Ising chain of four spins with a mode that reaches three spins

With Pauli matrices X, Y, Z, and no cut-off on the quanta, whose energy is the unit,
H = h + a†a + gV(a + a†), g = 0.5,
h = 0.25(Z₁ + Z₂ + Z₃ + Z₄) − 0.25(Z₁Z₂ + Z₂Z₃ + Z₃Z₄),
V = X₁ + X₃ + X₄.
Enclose the lowest energy E.

Bounds, which may include a small safety margin, are rounded outwards (lower ones down, upper ones up). Gaps come from the printed numbers.

h has the lowest level −1.750. With |A|² = A†A, dropping |a + gV|² leaves h − 0.25V² ≥ −3.015, where
V² = 3 + 2(X₁X₃ + X₁X₄ + X₃X₄).
The bound ignores the commutators
C = [h, V] = 0.5i(Y₁ + Y₃ + Y₄) − 0.5i(Y₁Z₂ + Z₂Y₃ + Y₃Z₄ + Z₃Y₄),
D = [V, C] = −Z₁ − Z₃ − Z₄ + Z₁Z₂ + Z₂Z₃ − 2(Y₃Y₄ − Z₃Z₄),
C†C = 1.75 − Z₂ − 0.5(Z₃ + Z₄) + Y₁Y₃ + 0.5(Y₁Y₄ + Z₂Z₄ + X₃X₄ + Y₃Y₄) − Y₁Z₂Y₃ − 0.5(Y₁Z₂Y₄ + Y₁Y₃Z₄ + Y₁Z₃Y₄ + Z₂Y₃Y₄) + 0.5(Y₁Z₂Y₃Z₄ + Y₁Z₂Z₃Y₄).

Eigenstates have ⟨[H, Va]⟩ = ⟨(C − V)a − gV²⟩ = 0. Adding cg times this and its adjoint turns the square into |a + g(1 − c)V − gcC|², and leaves h − g²[(1 + c²)V² − c(1 − c)D + c²C†C]. Its lowest level, a lower bound on E for any c, is at least −2.955 at c = 0.05, −2.915 at 0.1, −2.896 at 0.15, −2.896 at 0.2 and −2.916 at 0.25 (near the best of eleven values tried, 10 ms in all). For c = 0.15 the operator is
h − 0.255625V² + 0.031875D − 0.005625C†C = −0.77671875 + 0.218125Z₁ + 0.255625Z₂ + 0.2209375(Z₃ + Z₄) − 0.218125(Z₁Z₂ + Z₂Z₃) − 0.51125(X₁X₃ + X₁X₄) − 0.005625Y₁Y₃ − 0.0028125(Y₁Y₄ + Z₂Z₄) − 0.5140625X₃X₄ − 0.0665625Y₃Y₄ − 0.18625Z₃Z₄ + 0.005625Y₁Z₂Y₃ + 0.0028125(Y₁Z₂Y₄ + Y₁Y₃Z₄ + Y₁Z₃Y₄ + Z₂Y₃Y₄) − 0.0028125(Y₁Z₂Y₃Z₄ + Y₁Z₂Z₃Y₄).

The adiabatic bound works with the coordinate q = (a + a†)/2 instead. The zero-point energy of an oscillator of frequency κ gives a†a ≥ (1 − κ²)q² − (1 − κ)/2, and what is left can be minimized at each q. The lowest level of h + qV is concave in q, so it lies above its chords, and its slope is at most 3 in size. At q = 0, ±0.25, …, ±1.75 it is at least −1.751, −1.911, −2.335, −2.912, −3.562, −4.25, −4.958, −5.678. With κ = 0.1 the worst piece is −0.71 − 2.832q + 0.99q² − 0.45, at q ≈ 1.430, so E ≥ −3.186. A finer and wider grid gives −3.184 at κ = 0.1, and a coherent state at q = 1.4375 gives E ≤ −2.712.

Ritz gives −2.118 with 1 quantum, −2.367 with 2, −2.651 with 4 and −2.7509 with 8. From below, E ≥ x if every 16×16 pivot Fₙ = h + n − x − (n + 1)g²VFₙ₊₁⁻¹V is positive, where a completed square shows Fₙ ≥ n/2 for large n. With that and Ritz at 23 quanta, E is in [−2.7524289, −2.7524288] (60 ms). Relative to the shift from h's level (≈ 1.00) the gaps are 26% (square), 14% (commutator) and 43% (adiabatic).

uncertified means | h | V² | D | C†C
lowest level at c = 0 | −1.25 | 7.05 | 5.61 | 1.52
at c = 0.15 | −1.11 | 7.54 | 4.85 | 1.25
Ritz state, with ⟨a†a⟩ ≈ 1.8 | −0.80 | 8.04 | 2.60 | 3.53

As g varies, with the lower bounds on the left:
g | square | commutator (c) | adiabatic (κ) | E | coherent state
0.125 | −1.799 | −1.785 (0.25) | −1.798 (0.92) | [−1.773, −1.772] | −1.749
0.25 | −1.966 | −1.910 (0.25) | −1.948 (0.65) | [−1.857, −1.856] | −1.749
0.375 | −2.328 | −2.219 (0.25) | −2.349 (0.25) | [−2.088, −2.087] | −1.917
0.5 | −3.015 | −2.896 (0.15) | −3.184 (0.1) | [−2.753, −2.752] | −2.712
0.75 | −5.533 | −5.469 (0.1) | −5.891 (0.05) | [−5.409, −5.408] | −5.402
1 | −9.368 | −9.332 (0.05) | −9.798 (0.05) | [−9.302, −9.301] | −9.300